A particle in a polyomino of 15 squares with four partitions

A B C D · ·
E F G H I ·
J K L M N O

A to O are unit squares. Walls of zero thickness stand between A and B, between C and G, between E and J and between G and L. Bound the lowest eigenvalue λ of the continuum −∇² in the lettered region, with ψ = 0 on its walls. Is the five-point finite-difference eigenvalue a bound here?

Bounds are rounded outwards (lower ones down, upper ones up). Gaps and percentages come from the printed bounds.

Enlarging the region lowers λ, so the enclosing 6×3 box gives λ ≥ π²(1/36 + 1/9) ≥ 1.370. Rounding it into a disc of the same area 15 also lowers it (Faber–Krahn), so λ ≥ 2.4048²π/15 ≥ 1.211. Along a wall-to-wall chord of length ℓ, the kinetic energy is at least π²/ℓ² per unit probability. Summed over the axis-parallel chords through a point, 1/ℓ² is 1/36 + 1/9 = 5/36 in K and M; 1/25 + 1/9 = 34/225 in F and H; 1/9 + 1/9 = 2/9 in B and D; 1/36 + 1/4 = 5/18 in N; 1/25 + 1/4 = 29/100 in E and I; 1/36 + 1 = 37/36 in J, L and O; and no less in A, C and G. So λ ≥ 5π²/36 ≥ 1.370.

The inscribed 2×2 rectangle HIMN gives λ ≤ π²/2 ≤ 4.935. A better trial state mixes the normalized ground states of four rectangles, each extended by zero: u₁ on HIMN (2×2, level 4.935), u₂ on JKLMNO (6×1, level 10.15), u₃ on EFGHI (5×1, level 10.27) and u₄ on DHM (1×3, level 10.97). Where they overlap, (∫uᵢuⱼ, ∫∇uᵢ·∇uⱼ) is (0.372, 1.03) for u₁u₂; (0.273, 0.784) for u₁u₃; (0.486, 1.74) for u₁u₄; (0.178, 0.245) for u₂u₄; (0.326, 0.488) for u₃u₄. These are rounded to the safe side, and ψ = 20u₁ + 3u₂ + 2u₃ + 2u₄ has ∫ψ² ≥ 527.104 and ∫|∇ψ|² ≤ 2482.674, so λ ≤ 4.711.

Hersch's method gives each shared edge its own number p, and adds p∫ψ² over that edge to the energy on one side and −p∫ψ² on the other, which changes nothing in total. Each square then separates into intervals with these Robin coefficients at their ends (∞ at walls), and λ is at least the lowest square's level. The table gives each interval's two coefficients and its ground state, with rounded constants and coordinates measured within the square, and adds up the exact levels, each rounded down.

square | x ends: ground state | y ends: ground state | level ≥
A | (∞, ∞): sin(πx) | (−2.5, ∞): sinh(2.46(1−y)) | 9.86 − 6.08 = 3.78
B | (∞, 1): sin(2.03x) | (−1.2, ∞): sinh(0.790(1−y)) | 4.11 − 0.63 = 3.48
C | (−1, −2.4): cosh(2.48x − 0.43) | (∞, ∞): sin(πy) | −6.16 + 9.86 = 3.70
D | (2.4, ∞): sin(2.36(1−x)) | (−1.6, ∞): sinh(1.43(1−y)) | 5.58 − 2.04 = 3.54
E | (∞, −1.6): sinh(1.43x) | (∞, 2.5): sin(2.38y) | −2.04 + 5.66 = 3.62
F | (1.6, 0.9): cos(1.41x − 0.85) | (0.6, 1.2): cos(1.23y − 0.45) | 1.99 + 1.50 = 3.49
G | (−0.9, −2.4): cosh(2.47x − 0.38) | (∞, ∞): sin(πy) | −6.13 + 9.86 = 3.73
H | (2.4, 0.6): sin(1.43x + 0.54) | (0.3, 1.6): cos(1.18y − 0.25) | 2.04 + 1.39 = 3.43
I | (−0.6, ∞): sin(1.05(1−x)) | (0, ∞): cos(πy/2) | 1.10 + 2.46 = 3.56
J | (∞, −2.5): sinh(2.46x) | (∞, ∞): sin(πy) | −6.08 + 9.86 = 3.78
K | (2.5, 0.8): sin(1.51x + 0.54) | (∞, −0.6): sin(1.05y) | 2.28 + 1.10 = 3.38
L | (−0.8, −2.4): cosh(2.47x − 0.34) | (∞, ∞): sin(πy) | −6.10 + 9.86 = 3.76
M | (2.4, 0.2): sin(1.25x + 0.48) | (∞, −0.3): sin(1.35y) | 1.56 + 1.82 = 3.38
N | (−0.2, 2.5): sin(0.994(1−x) + 0.38) | (∞, 0): sin(πy/2) | 0.98 + 2.46 = 3.44
O | (−2.5, ∞): sinh(2.46(1−x)) | (∞, ∞): sin(πy) | −6.08 + 9.86 = 3.78

Hence λ ≥ 3.38, set by K and M. Subdividing tightens this. Each row below uses the optimal p on its grid for the lower bound, and Rayleigh–Ritz with piecewise biquadratic functions for the upper one. Graded parts grow as 1:3:5:… from both ends.

parts per side | numbers p | functions | lower | upper | gap/upper | time
1 | 17 | 33 | 3.47 | 4.10 | 15% | 9 ms
2 equal | 94 | 187 | 3.60 | 4.01 | 10% | 30 ms
4 equal | 428 | 855 | 3.74 | 3.97 | 5.8% | 60 ms
8 equal | 1816 | 3631 | 3.82 | 3.94 | 3.0% | 0.2 s
8 graded | 1816 | 3631 | 3.876 | 3.925 | 1.2% | 0.2 s
16 graded | 7472 | 14943 | 3.905 | 3.921 | 0.41% | 1.0 s

The certificate's 3.38 closes 79% of the gap between the chords' 1.370 and the upper bound 3.921.

On a box, the five-point Laplacian always underestimates λ. On this region it gives, in floating point:

spacing | inner points | eigenvalue | verdict
1/2 | 33 | 4.217 | too high
1/3 | 95 | 4.172 | too high
1/4 | 187 | 4.125 | too high
1/6 | 461 | 4.065 | too high
1/8 | 855 | 4.031 | too high
1/12 | 2003 | 3.994 | too high
1/16 | 3631 | 3.976 | too high
1/24 | 8327 | 3.957 | too high

So it is not a lower bound here.